An electron in a layer with image forces, an electric field and a Robin wall: local-energy bounds

In effective atomic units, H = −½ d²/dz² − 0.25/z − z acts in the 1D continuum region 0 < z < 3, with ψ = 0 at z = 0 and ∂ψ/∂z = −0.25ψ at z = 3. The 1/z term is the attraction to an image charge. The electric force is 1, towards the right wall. Bound E, the second level, from both sides.

Bounds are rounded outwards (lower ones down, upper ones up). Gaps come from the printed numbers.

Put z = 3x and write ψ = f(x). On 0 < x < 1,
  Hf = [−2x f″ − (3 + 108x²)f]/(36x).
The boundary conditions are f(0) = 0 and f′(1) = −(3/4)f(1). Any such f with one simple node and a bounded local energy e = Hf/f is the second eigenfunction of H − e, with eigenvalue 0, so E lies between the extremes of e. The node is put at x = 3/4. For e to stay finite, f needs f″(0) = −(3/2)f′(0) and f″(3/4) = 0.

Degree 5 allows:
  f = x(3 − 4x)(144 + 84x − 5x² − 155x³) = 432x − 324x² − 351x³ − 445x⁴ + 620x⁵,
  f′ = 432 − 648x − 1053x² − 1780x³ + 3100x⁴,
  f″ = −648 − 2106x − 5340x² + 12400x³,
  36x·Hf = 5184x² − 34923x³ + 11527x⁴ + 36048x⁵ + 48060x⁶ − 66960x⁷,
  e = (1728 − 9337x − 8607x² + 540x³ + 16740x⁴)/(5184 + 3024x − 180x² − 5580x³).
Expand both polynomials in x^j(1 − x)^(4 − j):
j | numerator | denominator | ratio
0 | 1728 | 5184 | 0.33
1 | −2425 | 23760 | −0.10
2 | −26250 | 39996 | −0.66
3 | −37773 | 23868 | −1.58
4 | 1064 | 2448 | 0.43
The denominators are positive, so f has no other zero and e is a weighted mean of the ratios. Rows 3 and 4, rounded outwards, prove −1.59 ≤ E ≤ 0.44. Subdivision sharpens that to −0.92 ≤ E ≤ 0.44, with e least near x = 0.74.

Degree 7 does better:
  f = x(3 − 4x)(36 + 21x + 89x² + 15x³ − 303x⁴ + 166x⁵) = 108x − 81x² + 183x³ − 311x⁴ − 969x⁵ + 1710x⁶ − 664x⁷,
  f′ = 108 − 162x + 549x² − 1244x³ − 4845x⁴ + 10260x⁵ − 4648x⁶,
  f″ = −162 + 1098x − 3732x² − 19380x³ + 51300x⁴ − 27888x⁵,
  36x·Hf = −1953x² − 4749x³ + 48441x⁴ − 119457x⁵ + 84234x⁶ + 106644x⁷ − 184680x⁸ + 71712x⁹,
  e = (−217 − 817x + 4293x² − 7549x³ − 706x⁴ + 10908x⁵ − 5976x⁶)/(432 + 252x + 1068x² + 180x³ − 3636x⁴ + 1992x⁵).
Expand both polynomials in x^j(1 − x)^(6 − j):
j | numerator | denominator | ratio
0 | −217 | 432 | −0.502
1 | −2119 | 2844 | −0.745
2 | −3047 | 8808 | −0.346
3 | −2887 | 15612 | −0.185
4 | −9020 | 12312 | −0.733
5 | −1366 | 3384 | −0.404
6 | −64 | 288 | −0.222
Rows 1 and 3, rounded outwards, prove −0.746 ≤ E ≤ −0.184. Subdivision sharpens that to −0.565 ≤ E ≤ −0.222, with e least near x = 0.09.

The next level is Δ ≈ 2.17 higher. Polynomials that share a numerical solution's node, near x = 0.7453, are fitted to flatten e about its energy. Checked exactly, they give:
degree | lower | upper | gap/Δ | seconds
7 | −0.50 | −0.37 | 0.060 | 0.01
9 | −0.440 | −0.422 | 0.0083 | 0.02
11 | −0.4310 | −0.4298 | 5.5e-4 | 0.03
13 | −0.430419 | −0.430402 | 7.8e-6 | 0.04
16 | −0.43041048 | −0.43041035 | 6.0e-8 | 0.05

At E ≈ −0.4304 the eigenfunction's series begins x − 0.75x² + 1.48x³ − 5.17x⁴ + 2.99x⁵, and f/108 begins x − 0.75x² + 1.69x³ − 2.88x⁴ − 8.97x⁵. The printed f of degree 7 has ⟨z⟩ ≈ 1.498, against 1.494 for the eigenfunction (both uncertified). Its bounds are 0.16 Δ apart, while its mean energy is only 6.5e-5 Δ above E (from unrounded values). With the node held at 3/4, the fit of degree 16 gives only −0.46 ≤ E ≤ −0.32, a gap of 0.065 Δ.

Local-energy bounds on the same level with ∂ψ/∂z = −σψ at z = 3:
σ | lower | upper
0 | −0.4897 | −0.4896
0.3 | −0.4187 | −0.4186
3 | 0.0260 | 0.0261
∞ (ψ = 0) | 0.4807 | 0.4808
The level crosses zero between σ = 0.3 and 3.